Testing 16 moments of five fermion modes

The c are fermion operators, and n = c†c. Does any state have these means?
  (a) ⟨n₁⟩ = 0.25, ⟨n₂⟩ = 0.3, ⟨n₃⟩ = 0.9, ⟨n₄⟩ = 0.5, ⟨n₁n₂⟩ = 0.2, ⟨n₁n₃⟩ = 0.1, ⟨n₁n₄⟩ = 0.1, ⟨n₁n₅⟩ = 0.05, ⟨n₂n₄⟩ = 0.05, ⟨n₃n₅⟩ = 0.2, ⟨n₄n₅⟩ = 0.05, ⟨c†₁c₄⟩ = −0.05, ⟨n₄c†₁c₃⟩ = 0.2, ⟨n₅c†₁c₄⟩ = −0.25, ⟨c†₁c†₄c₅c₂⟩ = −0.1, ⟨c†₂c†₅c₄c₃⟩ = 0.3
  (b) ⟨n₁⟩ = 0.56, ⟨n₂⟩ = 0.12, ⟨n₃⟩ = 0.52, ⟨n₄⟩ = 0.56, ⟨n₁n₂⟩ = 0.1, ⟨n₁n₃⟩ = 0.16, ⟨n₁n₄⟩ = 0.16, ⟨n₁n₅⟩ = 0.04, ⟨n₂n₄⟩ = 0.04, ⟨n₃n₅⟩ = 0.16, ⟨n₄n₅⟩ = 0, ⟨c†₁c₄⟩ = −0.16, ⟨n₄c†₁c₃⟩ = 0.34, ⟨n₅c†₁c₄⟩ = 0, ⟨c†₁c†₄c₅c₂⟩ = −0.22, ⟨c†₂c†₅c₄c₃⟩ = −0.08
  (c) ⟨n₁⟩ = 1, ⟨n₂⟩ = 0.25, ⟨n₃⟩ = 0.55, ⟨n₄⟩ = 0.65, ⟨n₁n₂⟩ = 0.05, ⟨n₁n₃⟩ = 0.45, ⟨n₁n₄⟩ = 0.4, ⟨n₁n₅⟩ = 0.5, ⟨n₂n₄⟩ = 0.05, ⟨n₃n₅⟩ = 0, ⟨n₄n₅⟩ = 0.5, ⟨c†₁c₄⟩ = 0.2, ⟨n₄c†₁c₃⟩ = −0.4, ⟨n₅c†₁c₄⟩ = 0, ⟨c†₁c†₄c₅c₂⟩ = 0.2, ⟨c†₂c†₅c₄c₃⟩ = 0.3
  (d) ⟨n₁⟩ = 0.72, ⟨n₂⟩ = 0.84, ⟨n₃⟩ = 0.62, ⟨n₄⟩ = 0.24, ⟨n₁n₂⟩ = 0.54, ⟨n₁n₃⟩ = 0, ⟨n₁n₄⟩ = 0.04, ⟨n₁n₅⟩ = 0.04, ⟨n₂n₄⟩ = 0.16, ⟨n₃n₅⟩ = 0.14, ⟨n₄n₅⟩ = 0.1, ⟨c†₁c₄⟩ = −0.32, ⟨n₄c†₁c₃⟩ = −0.04, ⟨n₅c†₁c₄⟩ = 0, ⟨c†₁c†₄c₅c₂⟩ = −0.1, ⟨c†₂c†₅c₄c₃⟩ = 0.3

(a) For A = x₁·c†₁c₅c₄ + x₂·c†₂c₄c₁ + x₃·c†₃c₅c₁ + x₄·n₄c₅ with real x, every state has ⟨A†A + AA†⟩ = xᵀMx ≥ 0 (the T2 condition). Here Mᵢⱼ is the real part of ⟨Oᵢ†Oⱼ + OⱼOᵢ†⟩, for the operators O in A. The given means are real, so the adjoint of each operator has the same mean:
  M₁₁ = ⟨n₁⟩ − ⟨n₁n₄⟩ − ⟨n₁n₅⟩ + ⟨n₄n₅⟩; M₁₂ = 0; M₁₃ = 0; M₁₄ = −⟨c†₁c₄⟩ + ⟨n₅c†₁c₄⟩
  M₂₂ = ⟨n₂⟩ − ⟨n₁n₂⟩ + ⟨n₁n₄⟩ − ⟨n₂n₄⟩; M₂₃ = −⟨c†₂c†₅c₄c₃⟩; M₂₄ = ⟨c†₁c†₄c₅c₂⟩
  M₃₃ = ⟨n₃⟩ − ⟨n₁n₃⟩ + ⟨n₁n₅⟩ − ⟨n₃n₅⟩; M₃₄ = −⟨n₄c†₁c₃⟩
  M₄₄ = ⟨n₄⟩
With the given numbers, M = [[0.15, 0, 0, −0.2], [0, 0.15, −0.3, −0.1], [0, −0.3, 0.65, −0.2], [−0.2, −0.1, −0.2, 0.5]]. No principal 2 × 2 minor is negative. Completing squares,
  20xᵀMx = (1/3)(3x₁ − 4x₄)² + (1/3)(3x₂ − 6x₃ − 2x₄)² + (x₃ − 8x₄)² − (182/3)x₄².

The squared forms are independent, so a negative coefficient makes xᵀMx negative for some x, and no state has these means. For example, A = n₄c₅ + c†₁c₅c₄ + 2c†₂c₄c₁ + c†₃c₅c₁ demands ⟨n₁⟩ + 4⟨n₂⟩ + ⟨n₃⟩ + ⟨n₄⟩ − 2⟨c†₁c₄⟩ − 4⟨n₁n₂⟩ − ⟨n₁n₃⟩ + 3⟨n₁n₄⟩ − 4⟨n₂n₄⟩ − ⟨n₃n₅⟩ + ⟨n₄n₅⟩ − 2⟨n₄c†₁c₃⟩ + 2⟨n₅c†₁c₄⟩ + 4⟨c†₁c†₄c₅c₂⟩ − 4⟨c†₂c†₅c₄c₃⟩ ≥ 0, but 0.25 + 4·0.3 + 0.9 + 0.5 − 2·(−0.05) − 4·0.2 − 0.1 + 3·0.1 − 4·0.05 − 0.2 + 0.05 − 2·0.2 + 2·(−0.25) + 4·(−0.1) − 4·0.3 = −0.5.

(b) With the given numbers, M = [[0.36, 0, 0, 0.16], [0, 0.14, 0.08, −0.22], [0, 0.08, 0.24, −0.34], [0.16, −0.22, −0.34, 0.56]]. Completing squares,
  50xᵀMx = (2/9)(9x₁ + 4x₄)² + (1/7)(7x₂ + 4x₃ − 11x₄)² + (1/476)(68x₃ − 75x₄)² − (2851/612)x₄².

No state has these means: A = n₄c₅ + c†₂c₄c₁ + c†₃c₅c₁ demands ⟨n₂⟩ + ⟨n₃⟩ + ⟨n₄⟩ − ⟨n₁n₂⟩ − ⟨n₁n₃⟩ + ⟨n₁n₄⟩ + ⟨n₁n₅⟩ − ⟨n₂n₄⟩ − ⟨n₃n₅⟩ − 2⟨n₄c†₁c₃⟩ + 2⟨c†₁c†₄c₅c₂⟩ − 2⟨c†₂c†₅c₄c₃⟩ ≥ 0, but 0.12 + 0.52 + 0.56 − 0.1 − 0.16 + 0.16 + 0.04 − 0.04 − 0.16 − 2·0.34 + 2·(−0.22) − 2·(−0.08) = −0.02.

(c) With the given numbers, M = [[0.6, 0, 0, −0.2], [0, 0.55, −0.3, 0.2], [0, −0.3, 0.6, 0.4], [−0.2, 0.2, 0.4, 0.65]]. Completing squares,
  20xᵀMx = (4/3)(3x₁ − x₄)² + (1/3)(−3x₂ + 6x₃ + 4x₄)² + 8(x₂ + x₄)² − (5/3)x₄².

No state has these means: A = 2n₄c₅ + c†₁c₅c₄ − 2c†₂c₄c₁ − 2c†₃c₅c₁ demands ⟨n₁⟩ + 4⟨n₂⟩ + 4⟨n₃⟩ + 4⟨n₄⟩ − 4⟨c†₁c₄⟩ − 4⟨n₁n₂⟩ − 4⟨n₁n₃⟩ + 3⟨n₁n₄⟩ + 3⟨n₁n₅⟩ − 4⟨n₂n₄⟩ − 4⟨n₃n₅⟩ + ⟨n₄n₅⟩ + 8⟨n₄c†₁c₃⟩ + 4⟨n₅c†₁c₄⟩ − 8⟨c†₁c†₄c₅c₂⟩ − 8⟨c†₂c†₅c₄c₃⟩ ≥ 0, but 1 + 4·0.25 + 4·0.55 + 4·0.65 − 4·0.2 − 4·0.05 − 4·0.45 + 3·0.4 + 3·0.5 − 4·0.05 + 0.5 + 8·(−0.4) − 8·0.2 − 8·0.3 = −0.2.

(d) With the given numbers, M = [[0.74, 0, 0, 0.32], [0, 0.18, −0.3, −0.1], [0, −0.3, 0.52, 0.04], [0.32, −0.1, 0.04, 0.24]]. Completing squares,
  50xᵀMx = (1/37)(37x₁ + 16x₄)² + (1/9)(9x₂ − 15x₃ − 5x₄)² + (1/9)(3x₃ − 19x₄)² − (12590/333)x₄².

No state has these means: A = n₄c₅ + 2c†₂c₄c₁ + c†₃c₅c₁ demands 4⟨n₂⟩ + ⟨n₃⟩ + ⟨n₄⟩ − 4⟨n₁n₂⟩ − ⟨n₁n₃⟩ + 4⟨n₁n₄⟩ + ⟨n₁n₅⟩ − 4⟨n₂n₄⟩ − ⟨n₃n₅⟩ − 2⟨n₄c†₁c₃⟩ + 4⟨c†₁c†₄c₅c₂⟩ − 4⟨c†₂c†₅c₄c₃⟩ ≥ 0, but 4·0.84 + 0.62 + 0.24 − 4·0.54 + 4·0.04 + 0.04 − 4·0.16 − 0.14 − 2·(−0.04) + 4·(−0.1) − 4·0.3 = −0.04.